Casimir bounds for Mn₆ as a 6-site fragment of the face-centred cubic lattice

All 6 sites are Mn²⁺ (s = 5/2). H = Σ J Sᵢ·Sⱼ over 10 bonds (model values, cm⁻¹):
J = 6 on 1–2, 1–3, 2–3, 2–4, 2–5, 2–6, 3–5, 3–6, 4–5, 5–6
Bound E₀, the lowest of its 46,656 energies, by splitting H into solvable pieces.

Bounds are rounded outwards (lower ones down, upper ones up). Gaps, the slack and its shares come from the printed numbers.

If H is a sum of pieces, E₀ is at least the sum of their lowest eigenvalues. S(A) sums the spins on the sites A, so S(A)² = Σ s(s+1) + 2Σ Sᵢ·Sⱼ. Two such spins of sizes a and b, coupled to c (written a ⊗ b → c), have S(A)·S(B) = [c(c+1) − a(a+1) − b(b+1)]/2. Images are under (1 4)(3 5).

Minimizing each bond, E₀ ≥ −10×6×(5/2)×(5/2 + 1) = −525. That would need S₂·S(1,3,4,5,6) = −5×8.75 = −43.75, below its minimum −33.75.

A star is a site with some of its neighbours. A linear program shares the couplings among stars:
  3 S₃·S(1,2,5,6) ≥ −3×(5/2)×(10 + 1) = −82.5; likewise S₅·S(2,3,4,6)
  6 S₂·S(1,4,6) ≥ −6×(5/2)×(15/2 + 1) = −127.5
  3 S₃·S(1,2,6) ≥ −3×(5/2)×(15/2 + 1) = −63.75; likewise S₅·S(2,4,6)
Pairs in several pieces get their full J: 2×3 = 6 on 1–3, 2–3, 3–5, 3–6 (and pairs equivalent by symmetry). So E₀ ≥ −2×82.5 − 127.5 − 2×63.75 = −420. No weights do better: ⟨Sᵢ·Sⱼ⟩ = −6.25 on 1–2, 2–3, 2–4, 2–5, 3–5, 3–6, 5–6; −8.75 on 1–3, 2–6, 4–5 obeys all such inequalities at this energy. But it makes S(2,3,5,6)² = 35 + 2×(−5×6.25 − 8.75) = −45, below its minimum 0.

Adding triangles and tetrahedra:
  3 S(1,2,3)² ≥ 3×(1/2)×(3/2) = 2.25; likewise S(2,4,5)²
  3 S(3,5,6)² ≥ 3×(1/2)×(3/2) = 2.25
  6 S₂·S₆ ≥ −6×(5/2)×(5/2 + 1) = −52.5
Subtract the squares' s(s+1) terms, 27×8.75 = 236.25. So E₀ ≥ 2×2.25 + 2.25 − 52.5 − 236.25 = −282. Bicliques such as S(2,3)·S(1,5,6) gain nothing.

S(A)², S(B)² and S(A)·S(B) commute, so mixed pieces are solvable too, bonded or not:
  6 S₂·S(1,3,4,5,6) + (29/20) S(1,3,4,5,6)² is least at 5/2 ⊗ 9/2 → 2: 6×(−55/4) + (29/20)×(99/4) = −3729/80
  (11/10) S(3,5)·S(1,4,6) + (31/20) S(3,5)² + (3/20) S(1,4,6)² is least at 3 ⊗ 15/2 → 9/2: (11/10)×(−51/2) + (31/20)×12 + (3/20)×(255/4) = 9/80
  −(9/20) S₁·S(4,5,6) + (1/8) S(4,5,6)² is least at 5/2 ⊗ 9/2 → 7: −(9/20)×(45/4) + (1/8)×(99/4) = −63/32 [2 images]
  −(7/5) S₁·S(4,5) + (7/8) S(4,5)² is least at 5/2 ⊗ 2 → 9/2: −(7/5)×5 + (7/8)×6 = −7/4 [2 images]
  −(43/20) S₁·S(5,6) + (7/8) S(5,6)² is least at 5/2 ⊗ 3 → 11/2: −(43/20)×(15/2) + (7/8)×12 = −45/8 [2 images]
  −(17/20) S₆·S(1,4) + (1/4) S(1,4)² is least at 5/2 ⊗ 4 → 13/2: −(17/20)×10 + (1/4)×20 = −7/2
Pairs in several pieces get their full J: 29/10 + 7/4 + 11/10 + 1/4 = 6 on 1–3, 3–6; 29/10 + 1/2 + 3/10 − 2×9/20 − 2×7/5 = 0 on 1–4; 29/10 + 11/10 − 9/20 − 7/5 − 43/20 = 0 on 1–5; 29/10 + 3/10 + 1/4 − 9/20 − 17/20 − 43/20 = 0 on 1–6; 31/10 + 29/10 = 6 on 3–5 (and pairs equivalent by symmetry). Subtract the squares' s(s+1) terms, (381/20)×(35/4) = 2667/16. So E₀ ≥ −3729/80 + 9/80 − 2×63/32 − 2×7/4 − 2×45/8 − 7/2 − 2667/16 = −1883/8.

Any state's mean energy bounds E₀ from above. A collinear state with 2, 3 down frustrates 2–3, 4–5, 5–6 and gives −7×37.5 + 3×37.5 = −150. In a coupled state Sᵢ acts as gᵢS(A) (projection theorem), with g = 1 at first. Joining A to B adds the energy K times the product S(A)·S(B), where K = Σ J gᵢgⱼ over the bonds between them:
  Align S(1,6) to 5: g = 1/2.
  Align S(2,5) to 5: g = 1/2, inner bonds 6×6.25 = 37.5.
  S(1,6) with S₃, 5 ⊗ 5/2 → 9/2: product (24.75 − 30 − 8.75)/2 = −7, K = 2×6×(1/2) = 6, energy −42; g scales by (30 − 7)/24.75 = 92/99 and 7/99.
  S(1,3,6) with S₄, 9/2 ⊗ 5/2 → 7: product (56 − 24.75 − 8.75)/2 = 11.25, K = 0, energy 0; g scales by (24.75 + 11.25)/56 = 9/14 and 5/14.
  S(1,3,4,6) with S(2,5), 7 ⊗ 5 → 2: product (6 − 56 − 30)/2 = −40, K = 3×6×(23/77)×(1/2) + 2×6×(1/22)×(1/2) + 2×6×(5/14)×(1/2) = 393/77, energy −15720/77.
So E₀ ≤ 37.5 − 42 − 15720/77 < −208.65, with S = 2.

method | certified E₀ | relative gap to −227.79
10 bonds | ≥ −525.00 | 130%
+ 54 stars | ≥ −420.00 | 84%
+ 7 triangles and tetrahedra | ≥ −282.00 | 24%
+ 9 bicliques | ≥ −282.00 | 24%
9 pieces as above | ≥ −235.38 | 3.3%
best mixed pieces found (<0.1 s) | ≥ −235.28 | 3.3%
SDP, ⟨O†O⟩ ≥ 0 for O linear in the spins (9 moments, <0.1 s) | ≥ −264.87 | 16%
SDP, O quadratic (75 moments, <0.1 s) | ≥ −229.05 | 0.55%
collinear | ≤ −150.00 | 34%
coupled | ≤ −208.65 | 8.4%
diagonalization (blocks ≤ 609, 0.5 s) | −227.80 to −227.79 | 0

Uncertified ⟨Sᵢ·Sⱼ⟩, averaged over images, in the ground state (coupled state in brackets): −5.71 (−6.56) on 1–2, −6.59 (−5.32) on 1–3, 2.40 (2.67) on 2–3, −7.12 (−5.97) on 2–6, −5.24 (−0.91) on 3–5, −2.90 (−4.74) on 3–6. The last split's slack, −227.79 + 235.375 = 7.585, divides among its pieces by how far their means in that state (from unrounded correlations) exceed their minima:
piece | mean | minimum | share with images
−2.15 S₁·S(5,6) + 0.875 S(5,6)² | −3.94 | −5.625 | 44%
−1.4 S₁·S(4,5) + 0.875 S(4,5)² | −0.68 | −1.75 | 28%
−0.45 S₁·S(4,5,6) + 0.125 S(4,5,6)² | −1.51 | −63/32 | 12%
1.1 S(3,5)·S(1,4,6) + 1.55 S(3,5)² + 0.15 S(1,4,6)² | 1.02 | 0.1125 | 12%
−0.85 S₆·S(1,4) + 0.25 S(1,4)² | −3.25 | −3.5 | 3%
6 S₂·S(1,3,4,5,6) + 1.45 S(1,3,4,5,6)² | −46.6125 | −46.6125 | 0%
Rounding makes the shares total 99%.

Diagonalization finds S = 2 for the ground state. It puts other total spins, led by 3, above −224.97, so at least 2.82 cm⁻¹ higher.